Ground-state positivity for a compass model in a field on two triangles that share a side

Each site has a spin ½ with Pauli matrices X, Y, Z, and a string is a product of these. Without a trial state, bound ⟨O⟩ from below in every ground state, for
  (a) H = −Y₁Y₂ − Z₁Z₃ − X₂X₃ − Z₂Z₄ − Y₃Y₄ − 2X₁ − 2X₂ − 2X₃ − 2X₄
    O = X₁
  (b) H = X₁X₂ + Y₁Y₃ + Z₂Z₃ + Y₂Y₄ + X₃X₄ − Z₁ − Z₂ − Z₃ − Z₄
    O = Z₄

Lower bounds are rounded down. Percentages come from the rounded numbers as printed.

(a) No operator A can lower a ground state's energy E₀, so ⟨A†[H, A]⟩ = ⟨A†(H − E₀)A⟩ ≥ 0. Write Re for the Hermitian part. Squares have nonnegative means in any state. Take
  A₁ = Y₁ + iZ₁
    [H, A₁] = 2X₁Y₂ + 2iX₁Z₃ − 4iZ₁ − 4Y₁
    Re(A₁†[H, A₁]) = −8 + 8X₁ + 2Y₁Y₂ + 2Z₁Z₃
  A₂ = 4Z₁ − 3iY₁ + 2iX₁Y₂ − 2Z₃
    A₂†A₂ = 33 − 24X₁ − 16Y₁Y₂ − 16Z₁Z₃
Let W = 8Re(A₁†[H, A₁]) + A₂†A₂, and compare it with O term by term:
operator | coefficient in W | in 40·O
X₁ | 8·8 − 24 = 40 | 40
Y₁Y₂ | 8·2 − 16 = 0 | 0
Z₁Z₃ | 8·2 − 16 = 0 | 0
1 | 8·(−8) + 33 = −31 | 0
So 40·O = W + 31. As ⟨W⟩ ≥ 0, ⟨O⟩ ≥ 0.775.

Numerically (uncertified) the mean is 0.962, of which the bound proves 81%.

(b) Take
  A₁ = X₄ + iY₄
    [H, A₁] = −2iY₂Z₄ − 2X₃Z₄ − 2iY₄ − 2X₄
    Re(A₁†[H, A₁]) = −4 + 4Z₄ − 2Y₂Y₄ − 2X₃X₄
  A₂ = Y₄ − iX₄
    [H, A₂] = −2Y₂Z₄ + 2iX₃Z₄ + 2iX₄ − 2Y₄
    Re(A₂†[H, A₂]) = −4 + 4Z₄ − 2Y₂Y₄ − 2X₃X₄
  A₃ = 1 − 3Z₄ + 2iY₂X₄ − 2iX₃Y₄
    A₃†A₃ = 18 − 6Z₄ + 12Y₂Y₄ + 12X₃X₄
Let W = 3Re(A₁†[H, A₁]) + 3Re(A₂†[H, A₂]) + A₃†A₃:
operator | in W | in 18·O
Z₄ | 3·4 + 3·4 − 6 = 18 | 18
Y₂Y₄ | 3·(−2) + 3·(−2) + 12 = 0 | 0
X₃X₄ | 3·(−2) + 3·(−2) + 12 = 0 | 0
1 | 3·(−4) + 3·(−4) + 18 = −6 | 0
So 18·O = W + 6. Thus ⟨O⟩ ≥ 1/3 ≥ 0.3333.

Numerically the mean is 0.659, of which the bound proves 51%.